One electron on the bare nuclei of C₂H₃FOS (SMILES O=CC(F)S)

The 8 nuclei of C₂H₃FOS are fixed by this idealized Z-matrix, in bohr and degrees:
O1
C2 O1 2.3
C3 C2 2.85 O1 124
F4 C3 2.55 C2 111 O1 155
S5 C3 3.4 C2 109 O1 −80
H6 C2 2.1 O1 121 C3 −175
H7 C3 2.05 C2 109 O1 40
H8 S5 2.55 C3 96 C2 60
One nonrelativistic electron in ℝ³ has H = −½Δ − Σ Zᵢ/rᵢ in atomic units. We enclose the deepest levels of this ion, C₂H₃FOS⁴⁷⁺.

Bounds are rounded outwards (lower ones down, upper ones up). Percentages come from the printed numbers.

Near a nucleus Z, the other 7 attract by Φ + U₁ + U₂ + …, where the multipole Uₗ has the angular mean square (Mₗrˡ)²/(2l+1), so M₁ is the field. Its 1s level should be near e = −Z²/2 − Φ. Distances are shown rounded, but all sums use them unrounded.
F4: Φ = 8/6.56 + 6/4.45 + 6/2.55 + 16/4.98 + 1/4.80 + 1/3.66 + 1/6.75 ≈ 8.761, so e ≈ −49.261. The fields, 0.92 from C3, 0.64 from S5, 0.30 from C2, 0.19 from O1 and 3 more, combine to M₁ = 1.96; M₂ = 0.484 and M₃ = 0.147.
S5: Φ = 8/6.27 + 6/5.10 + 6/3.4 + 9/4.98 + 1/6.21 + 1/4.53 + 1/2.55 ≈ 6.798, so e ≈ −134.798. The fields, 0.52 from C3, 0.36 from F4, 0.23 from C2, 0.20 from O1 and 3 more, combine to M₁ = 1.25; M₂ = 0.230 and M₃ = 0.062.

Cutting space into disjoint balls and their exterior, with Neumann conditions, lowers every level. For a nucleus alone in a ball of radius d, the slopes of hydrogen's regular s and p solutions at Zd give floors, in units of Z²: S (d = 0.9) has its first two levels above −0.501×256 and −0.127×256; F (d = 1.1) has its first two levels above −0.501×81 and −0.142×81; O (d = 0.7) has no level under −0.503×64; C (d = 0.7) has no level under −0.522×36; H (d = 0.5) has no level under −3.056. In O1's ball the others attract by at most Σ Z/(distance − 0.7) ≈ 6/1.6 + 6/3.85 + 9/5.86 + 16/5.57 + 1/3.13 + 1/4.28 + 1/4.76, which rounds up to 10.5. The exterior's potential is harmonic, so it is lowest on some ball's surface. For each ball, here are that attraction, the floors under its first two levels, and the floor under the potential on its surface.
ball | others | first | second | surface
O1 | 10.5 | −42.7 | – | −22.0
C2 | 15.1 | −33.9 | – | −23.7
C3 | 17.0 | −35.8 | – | −25.6
F4 | 12.4 | −53.0 | −24.0 | −20.6
S5 | 8.6 | −136.9 | −41.2 | −26.4
H7 (the worst H) | 14.7 | −17.8 | – | −16.7
So at most 2 levels lie under ρ = −42.7, set by O1's first level, and the ground energy is at least −136.9, against −1152 for the united atom. The balls tried give no ρ a full hartree above the 1s levels of C and O, so those aren't enclosed.

With that count, Temple's lower bound lies about σ²/(−42.7 − e) under the energy of a trial function with variance σ². A plain 1s has σ² ≈ M₁²/Z² + 9M₂²/2Z⁴ + 45M₃²/Z⁶. The factor 1 + Σ Uₗ(1/(lZ²) + r/((l+1)Z)), over l ≤ L, cancels those multipoles and gains about 9M₁²/4Z⁴ + 15M₂²/2Z⁶ + 525M₃²/8Z⁸.
F4: σ² ≈ 1.96²/81 + 0.484²/1458 + 0.147²/11810 ≈ 0.048, and with every remainder bounded it is at most 0.048, costing 0.048/6.56 = 0.0073. Polarizing gains 0.0013 + 3.3×10⁻⁶ + 3.3×10⁻⁸, and leaves σ² ≤ 0.00024, 1.6×10⁻⁵, 1.3×10⁻⁵ for L = 1, 2, 3.
S5: σ² ≈ 1.25²/256 + 0.230²/14564 + 0.062²/372827 ≈ 0.0061, and with every remainder bounded it is at most 0.0062, costing 0.0062/92.1 = 6.7×10⁻⁵. Polarizing gains 5.4×10⁻⁵ + 2.4×10⁻⁸ + 5.9×10⁻¹¹, and leaves σ² ≤ 4.0×10⁻⁶, 3.3×10⁻⁸, 2.1×10⁻⁸ for L = 1, 2, 3.

Lehmann's method treats the 2 functions together: if (H−λ)(H−ρ) is negative on the span of m of them, m levels lie between λ and ρ. Terms between sites are bounded by Cauchy–Schwarz. This and Ritz's upper bounds take 0.2 s of interval arithmetic. The table has each level's enclosure without polarization, its widths before rounding as L grows, and the best enclosure.
level | near | L=0 | widths at L=1, 2, 3 | best | width/Φ
1 | S5 | [−134.797908, −134.797841] | 4×10⁻⁸, 3×10⁻¹⁰, 2×10⁻¹⁰ | [−134.797895009, −134.797895008] | 1×10⁻⁸%
2 | F4 | [−49.2687, −49.2613] | 4×10⁻⁵, 2×10⁻⁶, 2×10⁻⁶ | [−49.262691, −49.262689] | 2×10⁻⁵%

To more digits F4's e is in [−49.2613727, −49.2613726], so level 2 lies between 0.00131 and 0.00132 below it. The balls' −136.9 was 1.6% too low.